Free energy of the Ising antiferromagnet on the king's-move lattice

The infinite king's-move lattice has a site at each integer (x,y). Bonds join sites that differ by (1,0), (0,1), (1,−1) or (1,1). Each site has a spin + or −, and δᵢⱼ is 1 for equal spins and 0 otherwise. The Boltzmann weight has a factor (2/3)^δᵢⱼ for each bond. Up to a shift of the energy's zero, that is H = −ΣJσᵢσⱼ with βJ = −0.203. Bound κ = lim Z^(1/N), where Z sums these weights on a rectangle of N sites with free boundaries. The free energy per site is −kT ln κ.

Bounds are rounded outwards (lower ones down, upper ones up). Gaps and percentages come from the printed numbers.

Let λₙ and μₙ be the growth factors of Z per row on an open strip and on a cylinder, with rows of n sites. Building Z column by column instead uses a matrix S that is symmetric, because the weights are mirror symmetric. Rayleigh's principle for S, with half of a strip as trial vector, gives κ^(n−m) ≥ λₙ/λₘ for odd m < n, and tr Sⁿ gives κⁿ ≤ μₙ for even n (Calkin–Wilf).

Each growth factor is the top eigenvalue of a transfer matrix T. Rows equivalent under spatial symmetry or exchanging + with − form one class. Entry (i, j) sums the weights of all rows of class j that can follow one of class i.

Strip of 1, on + alone: λ₁ = 5/3.
Strip of 2, on ++, +−: 243T = [194 216; 144 216], so λ₂ = (205 + 5√1249)/243 ≈ 1.5708.
Cylinder of 2, joined both ways round, on ++, +−: 6561T = [3172 3888; 1728 4212], so μ₂ = (3692 + 8√109201)/6561 ≈ 0.96565.
Strip of 3, on +++, ++−, +−+: 19683T = [9260 15120 9720; 5040 14040 9720; 4320 12960 9720] maps (17, 14, 13) to (495460, 408600, 381240), so 495460/17 ≤ 19683λ₃ ≤ 381240/13. Numerically, λ₃ ≈ 1.4845.
Cylinder of 3, on +++, ++−: 531441T = [161560 408240; 60480 349920] maps (53, 36) to (23259320, 15802560), so 23259320/53 ≤ 531441μ₃ ≤ 15802560/36. Numerically, μ₃ ≈ 0.82593.
Strip of 4, on ++++, +++−, ++−+, ++−−, +−+−, +−−+: 1594323T = [480584 685152 754272 186624 419904 303264; 228384 544752 657072 251424 419904 303264; 167616 438048 606528 202176 454896 279936; 124416 502848 606528 342576 454896 279936; 124416 373248 606528 202176 454896 279936; 134784 404352 559872 186624 419904 303264] maps (22, 18, 16, 17, 15, 15) to (48994064, 40464864, 35736336, 38339136, 33619536, 33221664), so 33221664/15 ≤ 1594323λ₄ ≤ 38339136/17. Numerically, λ₄ ≈ 1.4034.

Each eigenvalue lies between a Rayleigh quotient and the largest ratio (Tv)ᵢ/vᵢ of a positive vector (Collatz–Wielandt), and what follows uses those enclosures unrounded, or the exact values. The table skips some odd n, takes the best m, and gives the least gap so far in ln κ over the estimated entropy, Δ ≈ 0.643 per site.
n | m | κ ≥ | κ ≤ | gap/Δ | time
2 | 1 | 0.9424 | 0.9827 | 6.5% | <0.01 s
3 | 1 | 0.9437 | – | 6.3% | <0.01 s
4 | 3 | 0.9453 | 0.9481 | 0.46% | <0.01 s
5 | 3 | 0.9454 | – | 0.44% | <0.01 s
6 | 5 | 0.94545 | 0.94575 | 0.049% | <0.01 s
8 | 7 | 0.945454 | 0.945494 | 0.0066% | <0.01 s
10 | 9 | 0.9454548 | 0.9454607 | 0.00097% | <0.01 s
12 | 11 | 0.94545482 | 0.94545574 | 0.00015% | 0.03 s
14 | 13 | 0.94545482 | 0.94545498 | 2.6×10⁻⁵% | 0.1 s
16 | 15 | 0.945454823 | 0.945454850 | 4.4×10⁻⁶% | 0.5 s

Parity matters here: μ₃^(1/3) = 0.9382 is below κ. In ln κ, the row n = 4 lies 0.025% of Δ below the best lower bound and 0.43% above the best upper one, whereas the naive λ₄^(1/4) = 1.088 lies 22% above the upper.

Altogether −0.056089174 ≤ ln κ ≤ −0.056089144. Averaging each interaction independently, like Pauling, gives κ ≈ 2 × (5/6)² × 25/36 = 0.96451, whose logarithm lies 3.1% of Δ above the upper bound.